Sharing out the kinetic energy in H₁₀⁹⁺ as a decagon

Nuclei 1–10, each of charge 1, are fixed in order around a regular decagon of side 0.6 about the origin of the xy plane, with 1 on the x axis. An electron in ℝ³, at distances r₁, …, r₁₀ from them, has H = −½Δ − 1/r₁ − … − 1/r₁₀ in atomic units. How well do fragments of fewer than 10 nuclei bound its ground energy E from below?

Bounds are rounded outwards (lower ones down, upper ones up). Gaps, and the percentages of them closed, come from the printed bounds.

The point group D₁₀h makes all 10 sites equivalent. The distances are
site | to 1–10
1 | 0.6 (×2), 1.14 (×2), 1.57 (×2), 1.85 (×2), 1.94

If H is an average of Hamiltonians with charges on fewer sites, E is at least the average of their ground energies, since H's ground state is a trial state for each of these fragments. If each fragment's weight is shared among its images under D₁₀h, it's enough to match the total charge 10 on {1–10}. Single atoms do best with charge 10 each, which gives E ≥ −50. For more sites, a search with linear programs picks weights, and charges in steps of 0.5. Beyond pairs it skips some sets of sites, favouring the most spread out. Pairs are certified in spheroidal coordinates, larger fragments by Birman–Schwinger.

With nearest-neighbour pairs:
−½Δ − 5/r₁ − 5/r₂ (sites 0.6 apart) ≥ −22.78, weight 1
Its images average to H, so E ≥ −22.78.

With all pairs:
−½Δ − 5/r₁ − 5/r₆ (sites 1.94 apart) ≥ −15.10, weight 1
Its images average to H, so E ≥ −15.10.

With triples:
−½Δ − 3/r₁ − 3/r₄ − 3/r₇ (sites 1.57, 1.85, 1.57 apart) ≥ −8.70, weight 1/3
−½Δ − 3.5/r₁ − 3.5/r₄ − 3.5/r₇ ≥ −10.87, weight 2/3
The charges add up: (1/3)(9) + (2/3)(10.5) = 10 on {1–10}. So E ≥ −(1/3)(8.70) − (2/3)(10.87) ≥ −10.15.

With quadruples:
−½Δ − 2.5/r₁ − 2.5/r₃ − 2.5/r₆ − 2.5/r₈ (sites 1.14, 1.94, 1.57, 1.57, 1.94, 1.14 apart) ≥ −9.17, weight 1
Its images average to H, so E ≥ −9.17.

With quintuples:
−½Δ − 2/r₁ − 2/r₃ − 2/r₅ − 2/r₇ − 2/r₉ (sites 1.14 or more apart) ≥ −8.81, weight 1
Its images average to H, so E ≥ −8.81.

With sextuples allowed, the search finds nothing better than −8.81.

All 10 nuclei together, with 20 Sturmian shells each, give −8.6821 ≤ E ≤ −8.6806 in 2.9 s. Gaps are measured from −8.6806.
fragments | site sets tried | lower | gap/(−E) | previous gap closed | added time
atoms | 1 | −50 | 476% | – | –
nearest-neighbour pairs | 1 | −22.78 | 162% | 66% | 50 ms
all pairs | 5 | −15.10 | 74% | 54% | 0.2 s
triples | 4 | −10.15 | 17% | 77% | 10 s
quadruples | 4 | −9.17 | 5.6% | 67% | 8.1 s
quintuples | 4 | −8.81 | 1.5% | 74% | 6.6 s
sextuples | 4 | −8.81 | 1.5% | 0% | 15 s

By weight, the chosen pairs are 1.94 apart, against 1.36 over all 45 pairs. Searching again without one pair and its equivalents takes −15.10 to −15.24 for {1,6}. The pair bound lets each fragment choose its own state, with these uncertified moments:
state | ⟨−½Δ⟩ | ⟨1/r⟩ at 1–10
{1,6}, charges 5, 5 | 12.4 | 2.75
all 10 | 1.7 | 1.04
On average they pay 12.4 of kinetic energy for 27.5 of attraction, where the real state pays 1.7 for 10.4.

The nuclei repel by at least 39.78, so the −22.78 from nearest-neighbour pairs, unlike the atoms' bound, puts this geometry above −0.5, the energy of hydrogen and 9 distant bare nuclei.